Rotating before bounding: six Majorana fermions with eight couplings

The γᵢ are Hermitian, with γᵢγⱼ + γⱼγᵢ = 2δᵢⱼ, and act on 8 states, of both fermion parities. A string is a Hermitian product such as iγ₁γ₂, and squares to 1. Enclose the lowest eigenvalue E₀ of
  (a) H = −2iγ₁γ₄ − 2iγ₁γ₅ − 2γ₁γ₂γ₃γ₆ − 3γ₁γ₂γ₄γ₅ − γ₁γ₂γ₅γ₆ + 2γ₁γ₃γ₄γ₆ − 2γ₁γ₄γ₅γ₆ + γ₂γ₃γ₅γ₆
  (b) H = −2iγ₁γ₄ − 2iγ₁γ₅ + γ₁γ₂γ₃γ₆ − γ₁γ₂γ₄γ₅ + 2γ₁γ₂γ₅γ₆ − 2γ₁γ₃γ₄γ₆ − 2γ₁γ₄γ₅γ₆ − 2γ₂γ₃γ₅γ₆

Bounds, including intermediate ones, are rounded outwards (lower ones down, upper ones up). Percentages come from the rounded numbers as printed.

(a) A sum Σ aP of mutually anticommuting strings squares to Σ a², so it is at least −√(Σ a²). Splitting the terms into such groups,
  −2iγ₁γ₅ − 2γ₁γ₂γ₃γ₆ + 2γ₁γ₃γ₄γ₆ ≥ −√(4 + 4 + 4) = −2√3
  −3γ₁γ₂γ₄γ₅ − γ₁γ₂γ₅γ₆ − 2γ₁γ₄γ₅γ₆ ≥ −√(9 + 1 + 4) = −√14
  −2iγ₁γ₄ + γ₂γ₃γ₅γ₆ ≥ −3 (term by term)
and E₀ ≥ −3 − 2√3 − √14 ≥ −10.2058.

A unitary U = exp(iθG/2) keeps the spectrum but changes this bound, so G and θ can be chosen to improve it. A string P that anticommutes with G becomes U†PU = cP + i·sPG, where c = cos θ and s = sin θ. G = iγ₂γ₄ with c = 0.6, s = −0.8 sends
  −2iγ₁γ₄ → −(6i/5)γ₁γ₄ + (8i/5)γ₁γ₂, −2γ₁γ₂γ₃γ₆ → −1.2γ₁γ₂γ₃γ₆ + 1.6γ₁γ₃γ₄γ₆, −γ₁γ₂γ₅γ₆ → −0.6γ₁γ₂γ₅γ₆ − 0.8γ₁γ₄γ₅γ₆, 2γ₁γ₃γ₄γ₆ → 1.2γ₁γ₃γ₄γ₆ + 1.6γ₁γ₂γ₃γ₆, −2γ₁γ₄γ₅γ₆ → −1.2γ₁γ₄γ₅γ₆ + 1.6γ₁γ₂γ₅γ₆, γ₂γ₃γ₅γ₆ → 0.6γ₂γ₃γ₅γ₆ − 0.8γ₃γ₄γ₅γ₆
and gives H′ = −(6i/5)γ₁γ₄ + (8i/5)γ₁γ₂ − 2iγ₁γ₅ + 0.4γ₁γ₂γ₃γ₆ + 2.8γ₁γ₃γ₄γ₆ − 3γ₁γ₂γ₄γ₅ + γ₁γ₂γ₅γ₆ − 2γ₁γ₄γ₅γ₆ + 0.6γ₂γ₃γ₅γ₆ − 0.8γ₃γ₄γ₅γ₆.
G = γ₃γ₄γ₅γ₆ with c = 0.6, s = −0.8 sends
  −(6i/5)γ₁γ₄ → −(18i/25)γ₁γ₄ + 0.96γ₁γ₃γ₅γ₆, −2iγ₁γ₅ → −(6i/5)γ₁γ₅ − 1.6γ₁γ₃γ₄γ₆, 2.8γ₁γ₃γ₄γ₆ → 1.68γ₁γ₃γ₄γ₆ − (56i/25)γ₁γ₅, −2γ₁γ₄γ₅γ₆ → −1.2γ₁γ₄γ₅γ₆ + (8i/5)γ₁γ₃, 0.6γ₂γ₃γ₅γ₆ → 0.36γ₂γ₃γ₅γ₆ + (12i/25)γ₂γ₄
and gives H″ = −(18i/25)γ₁γ₄ + 0.96γ₁γ₃γ₅γ₆ + (8i/5)γ₁γ₂ − (86i/25)γ₁γ₅ + 0.08γ₁γ₃γ₄γ₆ + 0.4γ₁γ₂γ₃γ₆ − 3γ₁γ₂γ₄γ₅ + γ₁γ₂γ₅γ₆ − 1.2γ₁γ₄γ₅γ₆ + (8i/5)γ₁γ₃ + 0.36γ₂γ₃γ₅γ₆ + (12i/25)γ₂γ₄ − 0.8γ₃γ₄γ₅γ₆.

Grouping again,
  (8i/5)γ₁γ₂ + (8i/5)γ₁γ₃ − (18i/25)γ₁γ₄ − (86i/25)γ₁γ₅ ≥ −4.18
  (12i/25)γ₂γ₄ + 0.4γ₁γ₂γ₃γ₆ + 0.08γ₁γ₃γ₄γ₆ ≥ −0.63
  −3γ₁γ₂γ₄γ₅ + γ₁γ₂γ₅γ₆ − 1.2γ₁γ₄γ₅γ₆ ≥ −3.383
  0.96γ₁γ₃γ₅γ₆ + 0.36γ₂γ₃γ₅γ₆ − 0.8γ₃γ₄γ₅γ₆ ≥ −1.301
so E₀ ≥ −9.494.

For an upper bound, use the original H and start from the state with iγ₁γ₄ = iγ₂γ₅ = 1, iγ₃γ₆ = −1. Apply U in turn for
  G = iγ₄γ₅, c₁ = 12/13, s₁ = 5/13
  G = iγ₂γ₆, c₂ = 12/13, s₂ = 5/13
  G = iγ₂γ₄, c₃ = 12/13, s₃ = −5/13
Only products of the fixed strings have nonzero means in the starting state, so ⟨iγ₁γ₄⟩ = c₁c₃ = 144/169, ⟨iγ₁γ₅⟩ = s₁ = 5/13, ⟨γ₁γ₂γ₃γ₆⟩ = −c₁c₂s₃ = 720/2197, ⟨γ₁γ₂γ₄γ₅⟩ = c₂ = 12/13, ⟨γ₁γ₂γ₅γ₆⟩ = −s₂s₃ = 25/169, ⟨γ₁γ₃γ₄γ₆⟩ = −c₁c₂c₃ = −1728/2197, ⟨γ₁γ₄γ₅γ₆⟩ = s₂c₃ = 60/169, ⟨γ₂γ₃γ₅γ₆⟩ = −c₁c₃ = −144/169. This gives ⟨H⟩ = −2·(144/169) − 2·(5/13) − 2·(720/2197) − 3·(12/13) − 25/169 + 2·(−1728/2197) − 2·(60/169) − 144/169 ≤ −9.1811.

Hence −9.494 ≤ E₀ ≤ −9.1811, a gap of 3.4% of the trial energy's depth below the spectrum's mean (at 0). Numerically (uncertified) E₀ ≈ −9.2004, so the lower bound has 94% of the slack.

(b) Grouping the terms,
  −2iγ₁γ₄ − 2iγ₁γ₅ ≥ −√(4 + 4) = −2√2
  γ₁γ₂γ₃γ₆ + 2γ₁γ₂γ₅γ₆ − 2γ₂γ₃γ₅γ₆ ≥ −√(1 + 4 + 4) = −3
  −2γ₁γ₃γ₄γ₆ − 2γ₁γ₄γ₅γ₆ ≥ −√(4 + 4) = −2√2
  −γ₁γ₂γ₄γ₅ ≥ −1
and E₀ ≥ −4 − 4√2 ≥ −9.6569.

G = iγ₃γ₅ with c = 0.6, s = −0.8 sends
  −2iγ₁γ₅ → −(6i/5)γ₁γ₅ + (8i/5)γ₁γ₃, γ₁γ₂γ₃γ₆ → 0.6γ₁γ₂γ₃γ₆ + 0.8γ₁γ₂γ₅γ₆, −γ₁γ₂γ₄γ₅ → −0.6γ₁γ₂γ₄γ₅ − 0.8γ₁γ₂γ₃γ₄, 2γ₁γ₂γ₅γ₆ → 1.2γ₁γ₂γ₅γ₆ − 1.6γ₁γ₂γ₃γ₆, −2γ₁γ₃γ₄γ₆ → −1.2γ₁γ₃γ₄γ₆ + 1.6γ₁γ₄γ₅γ₆, −2γ₁γ₄γ₅γ₆ → −1.2γ₁γ₄γ₅γ₆ − 1.6γ₁γ₃γ₄γ₆
and gives H′ = −2iγ₁γ₄ − (6i/5)γ₁γ₅ + (8i/5)γ₁γ₃ − γ₁γ₂γ₃γ₆ + 2γ₁γ₂γ₅γ₆ − 0.6γ₁γ₂γ₄γ₅ − 0.8γ₁γ₂γ₃γ₄ − 2.8γ₁γ₃γ₄γ₆ + 0.4γ₁γ₄γ₅γ₆ − 2γ₂γ₃γ₅γ₆.
G = iγ₁γ₃ with c = 0.6, s = −0.8 sends
  −2iγ₁γ₄ → −(6i/5)γ₁γ₄ − (8i/5)γ₃γ₄, −(6i/5)γ₁γ₅ → −(18i/25)γ₁γ₅ − (24i/25)γ₃γ₅, 2γ₁γ₂γ₅γ₆ → 1.2γ₁γ₂γ₅γ₆ − 1.6γ₂γ₃γ₅γ₆, −0.6γ₁γ₂γ₄γ₅ → −0.36γ₁γ₂γ₄γ₅ + 0.48γ₂γ₃γ₄γ₅, 0.4γ₁γ₄γ₅γ₆ → 0.24γ₁γ₄γ₅γ₆ + 0.32γ₃γ₄γ₅γ₆, −2γ₂γ₃γ₅γ₆ → −1.2γ₂γ₃γ₅γ₆ − 1.6γ₁γ₂γ₅γ₆
and gives H″ = −(6i/5)γ₁γ₄ − (8i/5)γ₃γ₄ − (18i/25)γ₁γ₅ − (24i/25)γ₃γ₅ + (8i/5)γ₁γ₃ − γ₁γ₂γ₃γ₆ − 0.4γ₁γ₂γ₅γ₆ − 2.8γ₂γ₃γ₅γ₆ − 0.36γ₁γ₂γ₄γ₅ + 0.48γ₂γ₃γ₄γ₅ − 0.8γ₁γ₂γ₃γ₄ − 2.8γ₁γ₃γ₄γ₆ + 0.24γ₁γ₄γ₅γ₆ + 0.32γ₃γ₄γ₅γ₆.

Grouping again,
  (8i/5)γ₁γ₃ − (8i/5)γ₃γ₄ − 2.8γ₂γ₃γ₅γ₆ ≥ −3.6
  −(6i/5)γ₁γ₄ + 0.48γ₂γ₃γ₄γ₅ + 0.32γ₃γ₄γ₅γ₆ ≥ −1.332
  −0.8γ₁γ₂γ₃γ₄ − (18i/25)γ₁γ₅ − (24i/25)γ₃γ₅ − γ₁γ₂γ₃γ₆ − 2.8γ₁γ₃γ₄γ₆ ≥ −3.305
  −0.36γ₁γ₂γ₄γ₅ − 0.4γ₁γ₂γ₅γ₆ + 0.24γ₁γ₄γ₅γ₆ ≥ −0.59
so E₀ ≥ −8.827.

For an upper bound, use the original H and start from the state with iγ₁γ₄ = iγ₂γ₅ = iγ₃γ₆ = 1. Apply U in turn for
  G = iγ₃γ₅, c₁ = 4/5, s₁ = −3/5
  G = iγ₄γ₅, c₂ = 12/13, s₂ = 5/13
  G = iγ₁γ₃, c₃ = 24/25, s₃ = −7/25
  G = γ₂γ₃γ₄γ₆, c₄ = 24/25, s₄ = −7/25
Then ⟨iγ₁γ₄⟩ = ⟨γ₂γ₃γ₅γ₆⟩ = c₂c₃c₄ = 6912/8125, ⟨iγ₁γ₅⟩ = s₂c₃ = 24/65, ⟨γ₁γ₂γ₃γ₆⟩ = c₂c₃s₄ = −2016/8125, ⟨γ₁γ₂γ₄γ₅⟩ = c₁c₃ = 96/125, ⟨γ₁γ₂γ₅γ₆⟩ = c₂s₃ = −84/325, ⟨γ₁γ₃γ₄γ₆⟩ = c₁c₂c₄ − s₁s₃s₄ = 30711/40625, ⟨γ₁γ₄γ₅γ₆⟩ = −s₁c₃ = 72/125. This gives ⟨H⟩ = −2·(6912/8125) − 2·(24/65) − 2016/8125 − 96/125 + 2·(−84/325) − 2·(30711/40625) − 2·(72/125) − 2·(6912/8125) ≤ −8.3382.

Hence −8.827 ≤ E₀ ≤ −8.3382, a gap of 5.9% of the trial energy's depth below the spectrum's mean (at 0). Numerically E₀ ≈ −8.4714, so the lower bound has 73% of the slack.